Intensity-dependent Rabi model: can a converged truncation be trusted?

A doublet (σz = ±1, σ₊ = σ₋† = |↑⟩⟨↓|) couples to an untruncated oscillator a. In units of a's quantum,
H = a†a + 4σz + 0.52(a√(a†a) + √(a†a)a†)(σ₊ + σ₋).
Among the states that H connects to |0,↓⟩ (no quanta), the lowest level seems to settle when a few are kept. Is that plateau the sector's ground energy?

Bounds are rounded outwards (lower ones down, upper ones up).

a√(a†a)σ₊ annihilates |0,↓⟩, and √(a†a)a†σ₊ and √(a†a)a†σ₋ alternately generate |0,↓⟩, |1,↑⟩, |2,↓⟩, |3,↑⟩, |4,↓⟩, …. In this chain d(n) = ⟨n|H|n⟩ and β(n) = ⟨n−1|H|n⟩², counting sites from 0.
|2j,↓⟩: d(2j) = 2j − 4, β(2j) = 0.2704(2j)².
|2j+1,↑⟩: d(2j+1) = (2j+1) + 4 = 2j + 5, β(2j+1) = 0.2704(2j+1)².
Thus d = −4, 5, −2, 7, 0, 9, 2, 11, … and β = 0, 0.2704, 1.0816, 2.4336, 4.3264, 6.76, 9.7344, 13.2496, ….

Cut after sites 1, 2, 3, 4, 6 and 8, the chain gives the upper bounds −4.02994481, −4.03181370, −4.03205701, −4.03208705, −4.03209299 and −4.03209320.

Further along, a flat wave of alternating sign has about this energy:
n | (d(n) + d(n+1))/2 | β(n+1) | β(n+2) | mean d minus both √β
2 | 2.5 | 2.4336 | 4.3264 | −1.14
4 | 4.5 | 6.76 | 9.7344 | −1.22
10 | 10.5 | 32.7184 | 38.9376 | −1.46
20 | 20.5 | 119.2464 | 130.8736 | −1.86
40 | 40.5 | 454.5424 | 476.9856 | −2.66
100 | 100.5 | 2758.3504 | 2813.2416 | −5.06
200 | 200.5 | 10924.4304 | 11033.4016 | −9.06
400 | 400.5 | 43480.5904 | 43697.7216 | −17.1
1000 | 1000.5 | 270941.0704 | 271482.6816 | −41.1

Far out, d grows as 2j and √β as 1.04j. Put the amplitudes 1, −1, … on the 40 sites from n = 2j, which have 39 links between them. The energy is (Σd − 2Σ√β)/40:
j | Σd | Σ√β ≥ | energy ≤
20 | 2380 | 1216.8 | −1.3
100 | 8780 | 4461.6 | −3.5
200 | 16780 | 8517.6 | −6.3
400 | 32780 | 16629.6 | −11.9
2000 | 160780 | 81525.6 | −56.7
Its leading term is (2 − 78·1.04/40)j ≈ −0.0280j, which tends to −∞. So H has no lower bound in this sector, and −4.03209320 is not a ground-state energy.

Longer cuts give −4.03209320 after site 90, −5.47 after site 150 and −11 after site 300.